Ground state of a quantum graph with three independent loops and eight Dirichlet ends

The wires are AB, AC, AJ, BD, BE, CF, DE, FG, FI, GH, GJ, HK, IL, KL, CO, DO, EO, HO, IO, JO, KO, LO of length 1. On each, the Hamiltonian is −d²/dx². At an end marked O, ψ = 0. At the vertices A to L, ψ is continuous and its outgoing slopes add up to zero. Bound the lowest level λ₁.

Bounds are rounded outwards (lower ones down, upper ones up), and the tabulated energies are rounded up. Gaps come from the printed bounds.

The total length is 22, and every point has two routes to O that share no wire, so rearrangement onto an interval gives λ₁ ≥ π²/484 ≥ 0.0203.

The torsion function w solves −w″ = 1. Its vertex values, named after the vertices, obey Σ(own − neighbour's)/ℓ = Σℓ/2, summed over a vertex's wires, of lengths ℓ:

6A − 2B − 2C − 2J = 3
−2A + 6B − 2D − 2E = 3
−2A + 6C − 2F = 3
−2B + 6D − 2E = 3
−2B − 2D + 6E = 3
−2C + 6F − 2G − 2I = 3
−2F + 6G − 2H − 2J = 3
−2G + 6H − 2K = 3
−2F + 6I − 2L = 3
−2A − 2G + 6J = 3
−2H + 6K − 2L = 3
−2I − 2K + 6L = 3

So (A, B, C, D, E, F, G, H, I, J, K, L) = (20, 19, 16, 14, 14, 19, 19, 13, 13, 16, 11, 11)/6.

wire | ℓ | w, with x from the first end | maximum | ∫w | ∫w²
AB | 1 | 10/3 + x/3 − x²/2 | 61/18 at x = 1/3 | 10/3 | 11.11
AC | 1 | 10/3 − x/6 − x²/2 | 10/3 at A | 37/12 | 9.55
AJ | 1 | 10/3 − x/6 − x²/2 | 10/3 at A | 37/12 | 9.55
BD | 1 | 19/6 − x/3 − x²/2 | 19/6 at B | 17/6 | 8.09
BE | 1 | 19/6 − x/3 − x²/2 | 19/6 at B | 17/6 | 8.09
CF | 1 | 8/3 + x − x²/2 | 19/6 at F | 3 | 9.02
DE | 1 | 7/3 + x/2 − x²/2 | 59/24 at x = 1/2 | 29/12 | 5.84
FG | 1 | 19/6 + x/2 − x²/2 | 79/24 at x = 1/2 | 13/4 | 10.56
FI | 1 | 19/6 − x/2 − x²/2 | 19/6 at F | 11/4 | 7.65
GH | 1 | 19/6 − x/2 − x²/2 | 19/6 at G | 11/4 | 7.65
GJ | 1 | 19/6 − x²/2 | 19/6 at G | 3 | 9.02
HK | 1 | 13/6 + x/6 − x²/2 | 2.181 at x = 1/6 | 25/12 | 4.35
IL | 1 | 13/6 + x/6 − x²/2 | 2.181 at x = 1/6 | 25/12 | 4.35
KL | 1 | 11/6 + x/2 − x²/2 | 47/24 at x = 1/2 | 23/12 | 3.68
CO | 1 | 8/3 − 13x/6 − x²/2 | 8/3 at C | 17/12 | 2.60
DO | 1 | 7/3 − 11x/6 − x²/2 | 7/3 at D | 5/4 | 2.02
EO | 1 | 7/3 − 11x/6 − x²/2 | 7/3 at E | 5/4 | 2.02
HO | 1 | 13/6 − 5x/3 − x²/2 | 13/6 at H | 7/6 | 1.75
IO | 1 | 13/6 − 5x/3 − x²/2 | 13/6 at I | 7/6 | 1.75
JO | 1 | 8/3 − 13x/6 − x²/2 | 8/3 at J | 17/12 | 2.60
KO | 1 | 11/6 − 4x/3 − x²/2 | 11/6 at K | 1 | 1.28
LO | 1 | 11/6 − 4x/3 − x²/2 | 11/6 at L | 1 | 1.28

For a positive function, the least value of −w″/w is a lower bound (Barta), so λ₁ ≥ 1/max w ≥ 0.2950. As a trial state, w gives λ₁ ≤ ∫w/∫w² ≈ 48.08/123.8, at most 0.3884.

Grounding one more vertex (ψ = 0 there) gives a lowest level of at most λ₂. The new torsion function peaks at 2.414 for A, 2.905 for B, 2.491 for C, 3.119 for D, 3.119 for E, 2.768 for F, 2.768 for G, 3.156 for H, 3.156 for I, 2.491 for J, 3.284 for K and 3.284 for L. With A grounded it has B = 3/2, C = 24/19, D = 3/2, E = 3/2, F = 87/38, G = 87/38, H = 69/38, I = 69/38, J = 24/19, K = 63/38, L = 63/38 and peaks on FG, so Barta gives λ₂ ≥ 0.414.

With more digits, the energy of w is 48.0833/123.808 ≈ 0.38837, and its variance is 22/123.808 − 0.38837² ≈ 0.02686. Temple's bound is 0.38837 − 0.02686/(0.414 − 0.38837), which leaves nothing. Each further step solves −v″ = w and replaces w by v. The table gives its energy and variance, and Temple's bound both with λ₂ ≥ 0.414 and with λ₂ ≥ 0.628, which an exact count of levels proves.

step | upper | variance | lower, with 0.414 | with 0.628 | smaller gap/upper | time so far
1 | 0.3884 | 0.02686 | no bound | 0.2762 | 29% | <1 ms
2 | 0.37932 | 0.00076 | 0.3574 | 0.3762 | 0.82% | 3 ms
3 | 0.378293 | 0.0001113 | 0.37517 | 0.37784 | 0.12% | 5 ms
4 | 0.378102 | 2.327×10⁻⁵ | 0.377453 | 0.378008 | 0.025% | 8 ms